Proving Temple's hypothesis for ¹Σ⁺, ³Σ⁺ and ³Π in He₃H⁵⁺ (line with spacings R, 2R/3 and R, R = 1.25 bohr)

Two electrons move in the continuum around fixed nuclei: He(1), He(2), H and He(3) lie on a line in that order, with spacings R, 2R/3 and R, where R = 1.25. In atomic units Ĥ = h₁ + h₂ + 1/r₁₂, with h = −∇²/2 − 2/r_He(1) − 2/r_He(2) − 1/r_H − 2/r_He(3). Energies omit the nuclear repulsion, 2/0.8333 + 2/1.25 + 4/1.25 + 2/2.0833 + 4/2.0833 + 4/3.3333 ≈ 11.280. The point group is C∞v, of whose rotations about the z axis only multiples of 45° are used to sort the states. In each of the sectors ¹Σ⁺ (totally symmetric), ³Σ⁺ and ³Π (transforming like x), the levels are E₀ ≤ E₁ ≤ …, with each multiplet counted once. How much repulsion must a bound on E₁ keep for Temple's inequality to bound E₀?

Bounds are rounded outwards (lower ones and ρ down, upper ones up). Gaps and widths come from the printed numbers, and the gaps are rounded up.

For a normalized ψ of K symmetrized correlated Gaussians, λ = ⟨Ĥ⟩ is an upper bound and r = (Ĥ − λ)ψ is the residual. If λ < ρ ≤ E₁, then (Ĥ − E₀)(Ĥ − ρ) ≥ 0, which gives Temple's E₀ ≥ λ − ‖r‖²/(ρ − λ). Even with half its kinetic energy, h is certified to stay above −8.5. So with T the electrons' kinetic energy and any s > 0, Ĥ + c ≥ (T + s)/2 for c = 17 + s/2. Dividing the product by Ĥ + c discounts the residual's short wavelengths, and gives the weighted bound E₀ ≥ λ − μ(ρ + c)/(ρ − λ) for a certified μ ≥ 2⟨r|(T + s)⁻¹|r⟩. Both norms are rounded up far enough to cover the rounding of λ.

The states of h below −1.25 are counted by the eigenvalues above 1 of its Birman–Schwinger kernel. Expanding that in 2024 Sturmians, with a bound on the rest, shows that eigenvalue number 26 is at most 0.982, so there are only 25: 9×σ + 5×π + 2×δ + φ. Gaussian orbitals |i⟩ approximate those, and δ + 5×σ + 3×π more, marked °, allow for correlation. Bounds on their residuals prove h ≥ Σ eᵢ|i⟩⟨i| − 1.25(1 − P), where P projects on all 38. These are the main ones used below, with their radius about the centre of charge, their mean inverse distance from each kind of centre (which shows where they sit) and their e:

orbital | √⟨r²⟩ | ⟨1/r_He(1)⟩ | ⟨1/r_He(2)⟩ | ⟨1/r_H⟩ | ⟨1/r_He(3)⟩ | e
1σ | 0.914 | 0.91 | 2.00 | 1.21 | 0.51 | −5.795
2σ | 1.57 | 1.05 | 0.75 | 0.98 | 1.14 | −4.641
3σ | 1.71 | 1.20 | 0.90 | 0.75 | 1.18 | −4.160
1π | 1.54 | 0.59 | 0.84 | 0.76 | 0.48 | −3.067
4σ | 1.7 | 0.66 | 1.02 | 1.05 | 0.94 | −2.820
2π | 2.1 | 0.54 | 0.56 | 0.59 | 0.58 | −2.364
6σ | 2.8 | 0.59 | 0.44 | 0.42 | 0.46 | −1.950
7σ | 3.1 | 0.45 | 0.48 | 0.44 | 0.51 | −1.838
3π | 2.7 | 0.45 | 0.52 | 0.50 | 0.42 | −1.801
5π | 3.7 | 0.33 | 0.36 | 0.37 | 0.34 | −1.361
10σ° | 2.0 | 0.85 | 0.98 | 0.82 | 0.95 | −1.045
8π° | 2.7 | 0.58 | 0.66 | 0.66 | 0.58 | −0.556

Without repulsion a configuration has its bare energy, the sum of its e. A state with an electron outside P is only known to lie above −5.795 − 1.25 = −7.045, a ceiling on every bound from these orbitals. Bazley's projection restores part of the repulsion: by Cauchy–Schwarz, 1/r₁₂ is at least the operator that is (Q r₁₂ Q)⁻¹ on a set Q of configurations and 0 elsewhere, so that replacement lowers every level. A bound is set either by an eigenvalue of the matrix inside Q or by something left outside. Q starts from the lowest two configurations. Each later step adds the lowest one outside if that holds the bound down, and otherwise the one that gains most at that step. The first few give a certificate: with their bare energies D on a diagonal and a rounded matrix M ≥ Q r₁₂ Q, completing squares in D + M⁻¹ − x leaves as many negative ones as there are eigenvalues below x. That is done with the exact M⁻¹ and shown rounded, without terms under 0.0005, and rounding M and x can leave it a little below the table's row for the same configurations. The conclusions use each table's last row, and not these short certificates. Each table also shows how far below λ the two bounds on E₀ fall with that ρ, rounded up.

¹Σ⁺ has 14·15/2 (σ⊗σ) + 8·9/2 (π⊗π) + 3·4/2 (δ⊗δ) + 1·2/2 (φ⊗φ) = 148 configurations. With K = 256 (27 s), λ = −10.449350, ‖r‖² = 0.229, s = 2, c = 18 and μ = 3.31×10⁻⁵.

added to Q | its bare energy | ρ set by | ρ | ρ − λ | Temple gap | weighted gap
nothing |  | 1σ 2σ | −10.436 | 0.013350 | 17.2 | 0.018755
(1σ)² | −5.795 − 5.795 = −11.590 | 1σ 2σ | −10.436 | 0.013350 | 17.2 | 0.018755
1σ 2σ | −5.795 − 4.641 = −10.436 | 1σ 3σ | −9.955 | 0.494350 | 0.464 | 0.000539
1σ 3σ | −5.795 − 4.160 = −9.955 | Q's matrix | −9.779 | 0.670350 | 0.342 | 0.000406
1σ 4σ | −5.795 − 2.820 = −8.615 | Q's matrix | −9.750 | 0.699350 | 0.328 | 0.000391
2σ 3σ | −4.641 − 4.160 = −8.801 | Q's matrix | −9.742 | 0.707350 | 0.324 | 0.000387
1π 2π | −3.067 − 2.364 = −5.431 | Q's matrix | −9.738 | 0.711350 | 0.322 | 0.000385
all 148 |  | Q's matrix | −9.701 | 0.748350 | 0.307 | 0.000368

Dropping the repulsion already gives ρ > λ. For the first three, with x = −9.779:

rows of M | rows of M⁻¹, to four decimals | diagonal of D + M⁻¹ − x
1.069  −0.059  0.308 | 0.9865  −0.0032  −0.1779 | −0.8245
−0.059  1.503  −0.354 | −0.0032  0.6994  0.1450 | 0.0424
0.308  −0.354  1.714 | −0.1779  0.1450  0.6454 | 0.4694

The quadratic form is about −0.824(v₁ + 0.004v₂ + 0.216v₃)² + 0.508(v₃ + 0.287v₂)² + 0.0006v₂². Outside Q nothing is below (2σ)² at −9.282, so E₁ ≥ −9.779.

³Σ⁺ has 14·13/2 (σ⊗σ) + 8·7/2 (π⊗π) + 3·2/2 (δ⊗δ) = 122 configurations. With K = 256 (27 s), λ = −9.849468, ‖r‖² = 0.301, s = 2, c = 18 and μ = 3.13×10⁻⁵.

added to Q | its bare energy | ρ set by | ρ | ρ − λ | Temple gap | weighted gap
nothing |  | 1σ 3σ | −9.955 | −0.105532 | no bound | no bound
1σ 2σ | −5.795 − 4.641 = −10.436 | Q's matrix | −9.913 | −0.063532 | no bound | no bound
1σ 3σ | −5.795 − 4.160 = −9.955 | Q's matrix | −9.400 | 0.449468 | 0.670 | 0.000599
2σ 4σ | −4.641 − 2.820 = −7.461 | Q's matrix | −9.386 | 0.463468 | 0.650 | 0.000582
1σ 7σ | −5.795 − 1.838 = −7.633 | Q's matrix | −9.380 | 0.469468 | 0.642 | 0.000575
1σ 10σ° | −5.795 − 1.045 = −6.840 | Q's matrix | −9.374 | 0.475468 | 0.634 | 0.000568
1σ 6σ | −5.795 − 1.950 = −7.745 | Q's matrix | −9.372 | 0.477468 | 0.631 | 0.000566
all 122 |  | Q's matrix | −9.350 | 0.499468 | 0.603 | 0.000543

In this order it takes two configurations to lift ρ above λ. For the first three, with x = −9.387:

rows of M | rows of M⁻¹, to four decimals | diagonal of D + M⁻¹ − x
1.911  −0.226  −0.073 | 0.5327  0.0701  0.0293 | −0.5163
−0.226  1.854  −0.325 | 0.0701  0.5636  0.0896 | −0.0044
−0.073  −0.325  2.101 | 0.0293  0.0896  0.4908 | 2.4168

The quadratic form is about 2.417(v₃ + 0.012v₁ + 0.037v₂)² − 0.517(v₁ − 0.134v₂)² + 0.0015v₂². Outside Q nothing is below 2σ 3σ at −8.801, so E₁ ≥ −9.387, against the table's −9.386.

³Π has 14·8 (σ⊗π) + 8·3 (π⊗δ) + 3·1 (δ⊗φ) = 139 configurations. With K = 256 (42 s), λ = −8.20356, ‖r‖² = 0.152, s = 5, c = 19.5 and μ = 5.87×10⁻⁵. This ψ also reaches ³Φ, which Bazley's bound puts above −7.045.

added to Q | its bare energy | ρ set by | ρ | ρ − λ | Temple gap | weighted gap
nothing |  | 1σ 2π | −8.159 | 0.04456 | 3.42 | 0.01494
1σ 1π | −5.795 − 3.067 = −8.862 | 1σ 2π | −8.159 | 0.04456 | 3.42 | 0.01494
1σ 2π | −5.795 − 2.364 = −8.159 | 2σ 1π | −7.708 | 0.49556 | 0.307 | 0.00140
2σ 1π | −4.641 − 3.067 = −7.708 | Q's matrix | −7.692 | 0.51156 | 0.298 | 0.00136
1σ 5π | −5.795 − 1.361 = −7.156 | Q's matrix | −7.681 | 0.52256 | 0.291 | 0.00133
1σ 8π° | −5.795 − 0.556 = −6.351 | Q's matrix | −7.674 | 0.52956 | 0.288 | 0.00132
2σ 3π | −4.641 − 1.801 = −6.442 | Q's matrix | −7.671 | 0.53256 | 0.286 | 0.00131
all 139 |  | Q's matrix | −7.656 | 0.54756 | 0.278 | 0.00127

Dropping the repulsion already gives ρ > λ. For the first three, with x = −7.693:

rows of M | rows of M⁻¹, to four decimals | diagonal of D + M⁻¹ − x
1.713  −0.122  0.001 | 0.5861  0.0333  0.0021 | −0.5829
−0.122  2.156  −0.149 | 0.0333  0.4680  0.0335 | 0.0020
0.001  −0.149  2.081 | 0.0021  0.0335  0.4829 | 0.4679

The quadratic form is about −0.583(v₁ − 0.057v₂ − 0.004v₃)² + 0.468(v₃ + 0.072v₂)² + 0.0015v₂². Outside Q nothing is below 1σ 3π at −7.596, so E₁ ≥ −7.693, against the table's −7.692.

Below, E₀ is enclosed by λ and the smallest gap. Separate Ritz calculations bound E₁ from above. The width of E₀'s enclosure is given relative to the ionization energy (the ion's ground energy, from a separate trial function, less this level's upper bound: −5.786 + 10.449 = 4.663 for ¹Σ⁺, −5.786 + 9.849 = 4.063 for ³Σ⁺, −5.786 + 8.203 = 2.417 for ³Π).

sector | leading configurations of E₀ → E₁ (uncertified) | E₀ | width | E₁ | E₁ − E₀
¹Σ⁺ | (1σ)² (93%) → 1σ 2σ (87%) | [−10.449718, −10.449350] | 0.0079% | [−9.701, −9.668] | [0.748, 0.782]
³Σ⁺ | 1σ 2σ (96%) → 1σ 3σ (97%) | [−9.850011, −9.849468] | 0.013% | [−9.35, −9.326] | [0.499, 0.525]
³Π | 1σ 1π (97%) → 1σ 2π (96%) | [−8.20483, −8.20356] | 0.053% | [−7.656, −7.633] | [0.547, 0.572]

The second Ritz value of ψ's Gaussians, −7.625 in ³Π, is above E₁ and would be a false ρ. The lowest triplet is ³Σ⁺, as the same methods give ³Π ≥ −8.20483, ³Δ ≥ −7.263 and at least −7.045 in every other sector.